Lower bounds from spin-reflection positivity for a star with 7 arms in the attractive Hubbard model

The eight sites have one orbital each, and the seven bonds are 1–2, 1–3, 1–4, 1–5, 1–6, 1–7 and 1–8. The Hamiltonian is H = −t Σ hᵢⱼ + U Σ nᵢ↑nᵢ↓, where hᵢⱼ = Σσ (c†ᵢσ cⱼσ + h.c.) hops along a bond. Here t = 1 and U = −6, so energies are in units of t.

E(N) is the lowest energy of this finite lattice model with N electrons. We certify E(6) and its even neighbours.

Bounds are rounded outwards (lower ones down, upper ones up), unless marked ≈. Differences and percentages come from the printed numbers.

Every multiplet of 6 electrons has a state with three of each spin. Its amplitudes form a 56×56 matrix W, indexed by the up and down occupations a and b. H acts as L(W) = TW + WT + D∘W, where T is the one-body operator for three spinless fermions, ∘ multiplies entries and D(a, b) = −6a·b. So D is minus a Gram matrix.

Replacing a Hermitian W by |W| can't raise that term and changes no other, so some lowest state has W₀ ⪰ 0 (Lieb). If W ≻ 0 and L(W) ⪰ eW, then E(6) tr(W₀W) = tr(W₀L(W)) ≥ e tr(W₀W). This matrix form of Barta's bound needs only 56×56 factorizations for 3,136 amplitudes. The one-electron levels are ±2.646 and 0 (six times). W = 1 has L(W) = 2T − 18, so the lowest three give e ≈ 2×(−2.646) − 18 = −23.292. The best determinant found gives −19.64821 and a converged Lanczos vector −20.32455. Errors below are measured from the latter, as shares of the correlation energy between the two, 0.67634.

The matrix exp(−βT) is a number-projected BCS state, and multiplying its entries by exp(−gD), a Gutzwiller factor, keeps it positive. With tr W² = 1 and δ = 10⁻⁷ added to the diagonal, the largest e and the Rayleigh quotient bracket E(6) (a dash is below −100):

β | g = 0 | g = 0.05 | g = 0.1 | g = 0.2 | g = 0.3
0.15 | [−21.6, −19.65] | [−21.9, −19.34] | [−22.2, −19.0] | [−22.7, −18.6] | [−23.0, −18.3]
0.3 | [−22.6, −20.18] | [−20.97, −20.04] | [−21.4, −19.75] | [−22.1, −19.1] | [−22.6, −18.6]
0.4 | [−30.1, −20.17] | [−20.68, −20.228] | [−21.00, −20.03] | [−21.8, −19.38] | [−22.4, −18.8]
0.7 | [−95, −19.71] | [−26.1, −20.17] | [−21.08, −20.294] | [−21.20, −19.84] | [−22.0, −19.1]
1.5 | [–, −19.1] | [−33, −19.75] | [−24.6, −20.14] | [−20.78, −20.06] | [−21.7, −19.42]
3 | [–, −19.0] | [−36, −19.67] | [−25.3, −20.10] | [−20.72, −20.07] | [−21.6, −19.45]

The best lower bound here, at β = 0.4 and g = 0.05, errs by 53%, and the best upper bound, at β = 0.7 and g = 0.1, by 4.5%.

After 4 Lanczos steps, W's eigenvalues begin 0.234, 0.234, 0.234, 0.234 and 0.234. With δ = 10⁻⁷ it proves −20.32456 ≤ E(6) ≤ −20.32455, in <0.01 s. Other sectors go the same way.

N | size of W | free electrons | E(N) ≥ | E(N) ≤ | E(N) − E(N − 2)
2 | 8 | −5.292 | −8.3246 | −8.3245 | –
4 | 28 | −5.292 | −14.3246 | −14.3245 | [−6.0001, −5.9999]
6 | 56 | −5.292 | −20.3246 | −20.3245 | [−6.0001, −5.9999]
8 | 70 | −5.292 | −26.3246 | −26.3245 | [−6.0001, −5.9999]
10 | 56 | −5.292 | −32.3246 | −32.3245 | [−6.0001, −5.9999]

So at N = 6 the next pair costs −0.0002 to 0.0002 more than the last, against 0.000 for free electrons.